Sharing out the kinetic energy in H₇⁶⁺ as a piece of the square lattice

Nuclei 1–7, each of charge 1, are fixed in the xy plane at (0,0), (0,2), (1,0), (1,1), (1,2), (2,1) and (3,1). An electron in ℝ³, at distances r₁, …, r₇ from them, has H = −½Δ − 1/r₁ − … − 1/r₇ in atomic units. How well do fragments of fewer than 7 nuclei bound its ground energy E from below?

Bounds are rounded outwards (lower ones down, upper ones up). Gaps, and the percentages of them closed, come from the printed bounds.

The point group C₂v makes the sites within {1,2} and {3,5} equivalent. The distances are
site | to 1 | to 2 | to 3 | to 4 | to 5 | to 6 | to 7
1 | 0 | 2 | 1 | 1.41 | 2.24 | 2.24 | 3.16
3 | 1 | 2.24 | 0 | 1 | 2 | 1.41 | 2.24
4 | 1.41 | 1.41 | 1 | 0 | 1 | 1 | 2
6 | 2.24 | 2.24 | 1.41 | 1 | 1.41 | 0 | 1
7 | 3.16 | 3.16 | 2.24 | 2 | 2.24 | 1 | 0

If H is an average of Hamiltonians with charges on fewer sites, E is at least the average of their ground energies, since H's ground state is a trial state for each of these fragments. If each fragment's weight is shared among its images under C₂v, it's enough to match the total charges 2 on {1,2}, 2 on {3,5}, 1 on {4}, 1 on {6} and 1 on {7}. Single atoms do best with charge 7 each and the weights 2/7, 2/7, 1/7, 1/7 and 1/7, which gives E ≥ −24.5. For more sites, a search with linear programs picks weights, and charges in steps of 0.5. Beyond pairs it skips some sets of sites, favouring the most spread out. Pairs are certified in spheroidal coordinates, larger fragments by Birman–Schwinger.

With nearest-neighbour pairs:
−½Δ − 4/r₁ − 3/r₃ (sites 1 apart) ≥ −11.16, weight 1/2
−½Δ − 3/r₃ − 4/r₄ (sites 1 apart) ≥ −11.16, weight 1/6
−½Δ − 4/r₄ − 3/r₆ (sites 1 apart) ≥ −11.16, weight 1/12
−½Δ − 3/r₆ − 4/r₇ (sites 1 apart) ≥ −11.16, weight 1/4
The charges add up: (1/2)(4) = 2 on {1,2}; (1/2)(3) + (1/6)(3) = 2 on {3,5}; (1/6)(4) + (1/12)(4) = 1 on {4}; (1/12)(3) + (1/4)(3) = 1 on {6}; (1/4)(4) = 1 on {7}. So E ≥ −(1/2)(11.16) − (1/6)(11.16) − (1/12)(11.16) − (1/4)(11.16) ≥ −11.16.

With all pairs:
−½Δ − 3.5/r₁ − 3.5/r₅ (sites 2.24 apart) ≥ −7.73, weight 2/7
−½Δ − 3.5/r₁ − 3.5/r₆ (sites 2.24 apart) ≥ −7.73, weight 2/7
−½Δ − 3.5/r₃ − 3.5/r₅ (sites 2 apart) ≥ −7.95, weight 1/7
−½Δ − 3.5/r₄ − 3.5/r₇ (sites 2 apart) ≥ −7.95, weight 2/7
The charges add up: (2/7)(3.5) + (2/7)(3.5) = 2 on {1,2}; (2/7)(3.5) + (1/7)(7) = 2 on {3,5}; (2/7)(3.5) = 1 on {4}; (2/7)(3.5) = 1 on {6}; (2/7)(3.5) = 1 on {7}. So E ≥ −(2/7)(7.73) − (2/7)(7.73) − (1/7)(7.95) − (2/7)(7.95) ≥ −7.83.

With triples:
−½Δ − 2.5/r₁ − 2.5/r₂ − 2.5/r₄ (sites 2, 1.41, 1.41 apart) ≥ −7.03, weight 6/65
−½Δ − 2.5/r₁ − 2.5/r₂ − 2.5/r₆ (sites 2, 2.24, 2.24 apart) ≥ −5.75, weight 2/13
−½Δ − 2/r₁ − 2/r₄ − 2/r₇ (sites 1.41, 3.16, 2 apart) ≥ −4.61, weight 3/13
−½Δ − 2.5/r₁ − 2.5/r₄ − 2.5/r₇ ≥ −6.36, weight 8/65
−½Δ − 2.5/r₃ − 2.5/r₅ − 2/r₆ (sites 2, 1.41, 1.41 apart) ≥ −6.28, weight 4/13
−½Δ − 2.5/r₃ − 2.5/r₅ − 2.5/r₇ (sites 2, 2.24, 2.24 apart) ≥ −5.75, weight 6/65
The charges add up: (6/65)(5) + (2/13)(5) + (3/13)(2) + (8/65)(2.5) = 2 on {1,2}; (4/13)(5) + (6/65)(5) = 2 on {3,5}; (6/65)(2.5) + (3/13)(2) + (8/65)(2.5) = 1 on {4}; (2/13)(2.5) + (4/13)(2) = 1 on {6}; (3/13)(2) + (8/65)(2.5) + (6/65)(2.5) = 1 on {7}. So E ≥ −(6/65)(7.03) − (2/13)(5.75) − (3/13)(4.61) − (8/65)(6.36) − (4/13)(6.28) − (6/65)(5.75) ≥ −5.85.

With quadruples:
−½Δ − 2/r₁ − 2/r₂ − 1.5/r₄ − 2/r₆ (sites 2, 1.41, 2.24, 1.41, 2.24, 1 apart) ≥ −6.02, weight 5/34
−½Δ − 1.5/r₁ − 1.5/r₃ − 2/r₅ − 1.5/r₆ (sites 1, 2.24, 2.24, 2, 1.41, 1.41 apart) ≥ −4.99, weight 4/17
−½Δ − 1.5/r₁ − 1.5/r₃ − 2/r₅ − 2/r₆ ≥ −5.58, weight 5/34
−½Δ − 2/r₁ − 1.5/r₃ − 2/r₅ − 2/r₆ ≥ −5.97, weight 1/34
−½Δ − 1.5/r₁ − 1.5/r₄ − 1/r₅ − 2/r₇ (sites 1.41, 2.24, 3.16, 1, 2, 2.24 apart) ≥ −4.18, weight 7/34
−½Δ − 2/r₁ − 2/r₄ − 1.5/r₅ − 2.5/r₇ ≥ −6.23, weight 4/17
The charges add up: (5/34)(4) + (4/17)(1.5) + (5/34)(1.5) + (1/34)(2) + (7/34)(1.5) + (4/17)(2) = 2 on {1,2}; (4/17)(3.5) + (5/34)(3.5) + (1/34)(3.5) + (7/34)(1) + (4/17)(1.5) = 2 on {3,5}; (5/34)(1.5) + (7/34)(1.5) + (4/17)(2) = 1 on {4}; (5/34)(2) + (4/17)(1.5) + (5/34)(2) + (1/34)(2) = 1 on {6}; (7/34)(2) + (4/17)(2.5) = 1 on {7}. So E ≥ −(5/34)(6.02) − (4/17)(4.99) − (5/34)(5.58) − (1/34)(5.97) − (7/34)(4.18) − (4/17)(6.23) ≥ −5.39.

All 7 nuclei together, with 11 Sturmian shells each, give −5.0864 ≤ E ≤ −5.0804 in 1.9 s. Gaps are measured from −5.0804.
fragments | site sets tried | lower | gap/(−E) | previous gap closed | added time
atoms | 5 | −24.5 | 382% | – | –
nearest-neighbour pairs | 4 | −11.16 | 120% | 69% | 0.3 s
all pairs | 13 | −7.83 | 54% | 55% | 0.4 s
triples | 11 | −5.85 | 15% | 72% | 16 s
quadruples | 10 | −5.39 | 6.1% | 60% | 29 s

By weight, the chosen pairs are 2.14 apart, against 1.78 over all 21 pairs. Searching again without one pair and its equivalents takes −7.83 to −8.17 for {1,6}, −8.10 for {4,7}, −7.97 for {3,5} and −7.89 for {1,5}. The pair bound lets each fragment choose its own state, with these uncertified moments:
state | ⟨−½Δ⟩ | ⟨1/r⟩ at 1,2 | ⟨1/r⟩ at 3,5 | ⟨1/r⟩ at 4 | ⟨1/r⟩ at 6 | ⟨1/r⟩ at 7
{1,5}, charges 3.5, 3.5 | 5.94 | 1.95 | 1.95 | – | – | –
{1,6}, charges 3.5, 3.5 | 5.94 | 1.95 | – | – | 1.95 | –
{3,5}, charges 3.5, 3.5 | 5.82 | – | 1.97 | – | – | –
{4,7}, charges 3.5, 3.5 | 5.82 | – | – | 1.97 | – | 1.97
all 7 | 1.3 | 0.691 | 0.971 | 1.47 | 1.05 | 0.549
On average they pay 5.89 of kinetic energy for 13.7 of attraction, where the real state pays 1.3 for 6.4.

The nuclei repel by at least 13.64, so the −11.16 from nearest-neighbour pairs, unlike the atoms' bound, puts this geometry above −0.5, the energy of hydrogen and 6 distant bare nuclei.